Bounds on the lowest ²Eu and ⁴A₂g levels of He₄⁵⁺ (square, R = 1.25 bohr)

Three electrons move in the continuum around fixed nuclei: He(1), He(2), He(3) and He(4) go round a square of side R, where R = 1.25. In atomic units Ĥ = h₁ + h₂ + h₃ + 1/r₁₂ + 1/r₁₃ + 1/r₂₃, with h = −∇²/2 − 2/r_He(1) − 2/r_He(2) − 2/r_He(3) − 2/r_He(4). Energies omit the nuclear repulsion, 4·4/1.25 + 2·4/1.768 ≈ 17.325. The point group is D4h, with He(1) at (0.88, 0, 0), He(2) at (0, 0.88, 0), He(3) at (−0.88, 0, 0) and He(4) at (0, −0.88, 0). In each of the sectors ²Eu (transforming like x) and ⁴A₂g (transforming like xy(x² − y²)), the levels are E₀ ≤ E₁ ≤ …, with each multiplet counted once. Enclose E₀.

Bounds are rounded outwards (lower ones and ρ down, upper ones up). Percentage gaps come from the printed numbers.

The simplest bound unites the centres. With the hydrogen-like g_A = −∇²/2 − 8/r_A, h = (1/4)g_He(1) + (1/4)g_He(2) + (1/4)g_He(3) + (1/4)g_He(4), so dropping the repulsion and filling each g's shells gives at least −72 for doublets (1s² 2s) and −48 for quartets (1s 2s 2p). The states of h below −1.57 are counted by the eigenvalues above 1 of its Birman–Schwinger kernel. Expanding that in 2024 Sturmians, with a bound on the rest, shows that eigenvalue number 29 is at most 0.956, so there are only 28: 5×a₁g + 5×eu + 2×b₁g + 3×a₂u + 2×b₂g + 2×eg + b₂u + b₁u. Gaussian orbitals |i⟩ approximate those, and 2×eu + 2×a₁g + b₂g + eg more allow for correlation. Bounds on their residuals prove h ≥ Σ eᵢ|i⟩⟨i| − 1.57(1 − P), where P projects on all 37. These are the main ones used below, with their radius about the centre of charge and their e:

orbital | √⟨r²⟩ | e
1a₁g | 0.909 | −7.296
1eu | 1.10 | −5.902
1b₁g | 1.24 | −4.607
1a₂u | 1.31 | −4.227
2a₁g | 1.7 | −3.539
1eg | 1.7 | −2.996
2eu | 2.2 | −2.770
3eu | 2.1 | −2.227

Without repulsion a configuration has its bare energy, the sum of its e. Bazley's projection restores part of the repulsion: by Cauchy–Schwarz, 1/r₁₂ is at least the operator that is (Q r₁₂ Q)⁻¹ on a set Q of orbital pairs and 0 elsewhere. One use of it is to split Ĥ into pairs, as half the sum of hᵢ + hⱼ + 2/rᵢⱼ. Each term is then above −11.832 (³Eu) as a triplet and −12.747 (¹A₁g) as a singlet. That gives (3/4)(−11.832 − 12.747) ≥ −18.435 for doublets, which have on average 3/2 pairs of each kind, and (3/2)(−11.832) ≥ −17.748 for quartets, whose three pairs are all triplets. With the three projected repulsions kept together, a state with an electron outside P is only known to lie above the other two electrons' bound plus that electron's −1.57. That is a ceiling on the bounds, at −13.623 − 1.57 = −15.193 for doublets and −12.503 − 1.57 = −14.073 for quartets. With all pairs in Q, the sectors with the lowest bounds are:

sector | lowest configuration | bare | configurations | E₀ ≥
²Eu | (1a₁g)² 1eu | −7.296 − 7.296 − 5.902 = −20.494 | 2250 | −17.959
²B₁g | (1a₁g)² 1b₁g | −7.296 − 7.296 − 4.607 = −19.199 | 1094 | −16.903
²B₂g | 1a₁g (1eu)² | −7.296 − 5.902 − 5.902 = −19.100 | 1152 | −16.788
²A₁g | 1a₁g (1eu)² | −7.296 − 5.902 − 5.902 = −19.100 | 1216 | −16.602
²A₂u | (1a₁g)² 1a₂u | −7.296 − 7.296 − 4.227 = −18.819 | 1064 | −16.460
⁴A₂g | 1a₁g (1eu)² | −7.296 − 5.902 − 5.902 = −19.100 | 527 | −16.986
⁴Eu | 1a₁g 1eu 1b₁g | −7.296 − 5.902 − 4.607 = −17.805 | 999 | −15.771
⁴Eg | 1a₁g 1eu 1a₂u | −7.296 − 5.902 − 4.227 = −17.425 | 931 | −15.398
⁴B₂g | (1eu)² 1b₁g | −5.902 − 5.902 − 4.607 = −16.411 | 512 | −14.445
⁴B₂u | 1a₁g 1eu 1eg | −7.296 − 5.902 − 2.996 = −16.194 | 458 | −14.413

The next bare energies in ²Eu are 1a₁g 1eu 1b₁g at −17.805, (1eu)³ at −17.706 and (1a₁g)² 2eu at −17.362. The next bare energies in ⁴A₂g are 1a₁g 1eu 2eu at −15.968, 1a₁g 1eu 3eu at −15.425 and (1eu)² 2a₁g at −15.343. With Q limited to pairs of the lowest orbitals (30 s in all), the ceiling and the first two levels' bounds are:

orbitals | ²Eu ceiling | E₀ ≥ | E₁ ≥ | ⁴A₂g ceiling | E₀ ≥ | E₁ ≥
3 | −15.267 | −18.162 | −17.167 | −14.129 | −17.144 | −15.330
4 | −15.263 | −18.126 | −16.464 | −14.121 | −17.125 | −15.322
5 | −15.258 | −18.121 | −16.459 | −14.121 | −17.125 | −15.322
7 | −15.232 | −18.069 | −16.433 | −14.101 | −17.072 | −15.302
12 | −15.226 | −18.042 | −15.884 | −14.094 | −17.050 | −14.752
17 | −15.218 | −18.027 | −15.688 | −14.090 | −17.040 | −14.416
28 | −15.216 | −18.015 | −15.676 | −14.087 | −17.029 | −14.370
32 | −15.201 | −17.987 | −15.636 | −14.079 | −17.005 | −14.354
37 | −15.193 | −17.959 | −15.616 | −14.073 | −16.986 | −14.331

For a normalized ψ of K symmetrized correlated Gaussians, λ = ⟨Ĥ⟩ is an upper bound and r = (Ĥ − λ)ψ is the residual. If λ < ρ ≤ E₁, then (Ĥ − E₀)(Ĥ − ρ) ≥ 0, which gives Temple's E₀ ≥ λ − ‖r‖²/(ρ − λ). Even with half its kinetic energy, h is certified to stay above −9.4. So with T the electrons' kinetic energy and any s > 0, Ĥ + c ≥ (T + s)/2 for c = 28.2 + s/2. Dividing the product by Ĥ + c discounts the residual's short wavelengths, and gives the weighted bound E₀ ≥ λ − μ(ρ + c)/(ρ − λ) for a certified μ ≥ 2⟨r|(T + s)⁻¹|r⟩. Both norms are rounded up far enough to cover the rounding of λ.

²Eu has ρ = −15.616, s = 5 and c = 30.7:

K | λ | ‖r‖² | μ | Temple's bound | weighted bound | seconds
2 | −17.508 | 16.3 | 0.572 | −26.13 | −22.069 | 0.2
4 | −17.702 | 12.4 | 0.262 | −23.65 | −19.597 | 0.4
8 | −17.793 | 8.83 | 0.140 | −21.85 | −18.764 | 0.9
16 | −17.846 | 6.63 | 0.0597 | −20.82 | −18.250 | 2.7
32 | −17.869 | 4.62 | 0.0220 | −19.92 | −18.017 | 8.0
64 | −17.8774 | 2.47 | 0.00631 | −18.97 | −17.9195 | 27
128 | −17.8796 | 1.33 | 0.00176 | −18.468 | −17.8914 | 95

In the last row ρ − λ = 2.2636, so the weighted bound subtracts 0.00176·15.084/2.2636 ≤ 0.0118.

⁴A₂g has ρ = −14.331, s = 5 and c = 30.7:

K | λ | ‖r‖² | μ | Temple's bound | weighted bound | seconds
2 | −16.825 | 14.3 | 0.231 | −22.56 | −18.342 | 0.2
4 | −16.903 | 9.35 | 0.0901 | −20.54 | −17.477 | 0.4
8 | −16.939 | 6.41 | 0.0364 | −19.40 | −17.168 | 1.2
16 | −16.9546 | 4.05 | 0.0102 | −18.50 | −17.0183 | 3.6
32 | −16.9584 | 1.93 | 0.00256 | −17.693 | −16.9744 | 13
64 | −16.95935 | 0.866 | 0.000628 | −17.289 | −16.96327 | 53
128 | −16.959554 | 0.451 | 0.000117 | −17.132 | −16.960283 | 220

In the last row ρ − λ = 2.628554, so the weighted bound subtracts 0.000117·16.369/2.628554 ≤ 0.000729.

Here are the lower bounds together. In brackets is each one's gap to the best upper bound, relative to the ionization energy (the ion's ground energy, from a separate trial function, less this level's upper bound: −13.587 + 17.879 = 4.292 for ²Eu) and the mean electron repulsion (2.076 for ⁴A₂g).

method | ²Eu | ⁴A₂g
united centres | −72 (1261%) | −48 (1495%)
bare | −20.494 (61%) | −19.100 (103%)
pairs | −18.435 (13%) | −17.748 (38%)
Bazley, 37 orbitals | −17.959 (1.8%) | −16.986 (1.3%)
Temple | −18.468 (14%) | −17.132 (8.3%)
weighted | −17.8914 (0.27%) | −16.960283 (0.035%)
E₀ ∈ | [−17.8914, −17.8796] | [−16.960283, −16.959554]

⁴A₂g − ²Eu is in [0.919317, 0.931846], and the first row whose bound on ⁴A₂g proves that order is "pairs". Adding at least 17.325 for the centres puts ²Eu above −0.567, at least 5.433 above separated ground-state He⁺ + He⁺ + He⁺ + He²⁺ (−2 − 2 − 2 = −6). Adding at least 17.325 for the centres puts ⁴A₂g above 0.364, at least 6.364 above separated ground-state He⁺ + He⁺ + He⁺ + He²⁺. The lowest doublet is ²Eu, as the same methods give ²B₁g ≥ −16.903, ²B₂g ≥ −16.788, ²A₁g ≥ −16.602 and at least −16.460 in every other sector. The lowest quartet is ⁴A₂g, as the same methods give ⁴Eu ≥ −15.771, ⁴Eg ≥ −15.398, ⁴B₂g ≥ −14.445 and at least −14.413 in every other sector. The last trial functions have these means, which are not bounds (Σ runs over the electrons or their pairs, and equivalent centres are averaged):

state | kinetic energy | r₁₂ | Σ1/rᵢⱼ | Σ1/r_He(1)
²Eu | 6.554 | 1.48 | 2.457 | 3.361
⁴A₂g | 7.865 | 1.62 | 2.076 | 3.363